Bounds from concavity in the Hubbard model on a chain with triangles, pentagons and four sites per cell at n = 1

Spin-½ electrons move on an infinite one-dimensional lattice with sites A, B, C and D in each cell. Each cell's bonds, with the far end's cell offset in brackets, are of four types:
  α: A–B
  β: B–C, B–D, B–C(1), B–D(1)
  γ: C–D
  δ: A–A(1)
Coordination numbers are 3 for A, C and D, and 5 for B.

  H = −Σ_bonds t T_ij + Σ_sites U d_i,

with T_ij = Σ_σ (c†_iσ c_jσ + h.c.), n_i = n_i↑ + n_i↓ and d_i = n_i↑ n_i↓. Here t = 1 and U = 5. There is n = 1 electron per site, and e is the ground-state energy per site. What do energy bounds at other values of U prove about w = ⟨∂H/∂U⟩ per site, in any ground state at U = 5?

Bounds on e and w are rounded outwards (lower ones down, upper ones up). Gaps come from the printed numbers.

Here w = 0.25⟨d_i on A⟩ + 0.25⟨d_i on B⟩ + 0.5⟨d_i on C and D⟩, averaged over equivalent terms. The ground state at U = 5 is a trial state at any other U, so e(U) ≤ e(5) + (U − 5)w. A lower bound at a larger U therefore limits w from below, and one at a smaller U from above.

Lower bounds come from Anderson's argument. In a symmetry-averaged state equivalent terms have equal means, so one cell of H − μ Σ n_i has the same mean as any cluster operator h with the same total coefficient for each type of term. That mean is at least the lowest level of h over all particle numbers, or the sum of these if several clusters share h. The equivalent sites are C ~ D. The coefficients are optimized on the sites A0 B0 C0 D0 (I) and A0 A1 B1 A2 (II), and then on A0 A1 B1 A2 B2 C2 D2 A3, there with T_ij and S_i·S_j allowed on further pairs (S_i the spin at i), in 4 s a point. Sites are named by position, so B1 is site B of cell 1. Upper bounds are from matrix-product states of bond dimension up to 56. The gap between the two is given relative to the energy that the upper bound gains over uncorrelated sites, filled at random so as to minimize just the on-site terms. These have energy 0.

At U = 5, with sites numbered from 1 as listed, the coefficients on four sites, at μ = 2.43, round to
  h on I = −0.73 T_12 − 4(T_23 + T_24)/2 − T_34 − 0.1 d_1 + 5.03 d_2 + 10(d_3 + d_4)/2 + 0.08 n_1 − 2.44 n_2 − 4.86(n_3 + n_4)/2.
  h on II = −0.27 T_23 − (T_12 + T_24)/2 + 0.77(d_1 + d_4)/2 + 4.33 d_2 − 0.03 d_3 − 0.37(n_1 + n_4)/2 − 2.14 n_2 + 0.01 n_3.
With 0, 1, 2, … electrons the lowest levels are about 0.00, −5.84, −10.45, −10.744, −10.753, −10.750, −8.20, −4.53, 0.49 on I; 0.00, −2.40, −3.07, −3.188, −3.190, −3.196, −3.06, −2.37, 0.07 on II. The proved minima give e ≥ [−10.7528 − 3.1960 + 2.43 × 4]/4 ≥ −1.058. A separate certificate, not shown, has less rounded coefficients, and its own minima over all particle numbers give −1.055.

At U = 10, the coefficients on four sites, at μ = 4.79, round to
  h on I = −0.69 T_12 − 4(T_23 + T_24)/2 − T_34 − 0.08 d_1 + 10.03 d_2 + 20(d_3 + d_4)/2 + 0.05 n_1 − 4.81 n_2 − 9.58(n_3 + n_4)/2.
  h on II = −0.31 T_23 − (T_12 + T_24)/2 + 1.58(d_1 + d_4)/2 + 8.5 d_2 − 0.03 d_3 − 0.71(n_1 + n_4)/2 − 4.13 n_2 + 0.02 n_3.
The levels are about 0.00, −8.19, −14.50, −16.590, −16.586, −16.583, −12.56, −6.35, 1.27 on I; 0.00, −4.28, −4.94, −5.217, −5.212, −5.204, −4.85, −4.10, 0.41 on II. The proved minima give e ≥ [−16.5901 − 5.2174 + 4.79 × 4]/4 ≥ −0.662. A separate certificate with less rounded coefficients gives −0.660.

The table's other lower bounds, including all those on 8 sites, come from separate certificates that are not shown. Unless stated otherwise, what follows uses the better lower bound in each row.
U | lower bound, 4 sites | lower bound, 8 sites | upper bound | gap
0 | −1.965 | −1.709 | – | –
1.25 | −1.664 | −1.403 | – | –
2.5 | −1.411 | −1.135 | −1.017 | 12%
3.75 | −1.213 | −0.907 | – | –
5 | −1.055 | −0.751 | −0.639 | 18%
7.5 | −0.821 | −0.568 | – | –
10 | −0.660 | −0.453 | −0.334 | 36%
15 | −0.464 | −0.318 | – | –
20 | −0.354 | −0.244 | – | –

The chords from U = 5 are:
  to 0: w ≤ (−0.639 + 1.709)/5 ≤ 0.214
  to 1.25: w ≤ (−0.639 + 1.403)/3.75 ≤ 0.204
  to 2.5: w ≤ (−0.639 + 1.135)/2.5 ≤ 0.199
  to 3.75: w ≤ (−0.639 + 0.907)/1.25 ≤ 0.215
  to 7.5: w ≥ (−0.568 + 0.639)/2.5 ≥ 0.028
  to 10: w ≥ (−0.453 + 0.639)/5 ≥ 0.037
  to 15: w ≥ (−0.318 + 0.639)/10 ≥ 0.032
  to 20: w ≥ (−0.244 + 0.639)/15 ≥ 0.026
So 0.037 ≤ w ≤ 0.199, from U = 10 and 2.5. The trial state has 0.112 (uncertified). With four sites the range is 0.019 to 0.266. The short chord to 7.5 is not the best, and over so small a step the gap 0.112 amounts to 0.045 in w.

At U = 2.5 the best chords go to 5 and 0: w ≥ (−0.751 + 1.017)/2.5 ≥ 0.106 and w ≤ (−1.017 + 1.709)/2.5 ≤ 0.277, against 0.191 in the trial state.
At U = 10 the best chords go to 20 and 5: w ≥ (−0.244 + 0.334)/10 ≥ 0.009 and w ≤ (−0.334 + 0.751)/5 ≤ 0.084, against 0.031 in the trial state.
Thus w falls by at least 0.022 from U = 2.5 to 10. Concavity also fills in the table: e(6.25) is at least the average of −0.751 and −0.568, so at least −0.660, and at most −0.639 + 1.25 × (0.199) ≤ −0.390.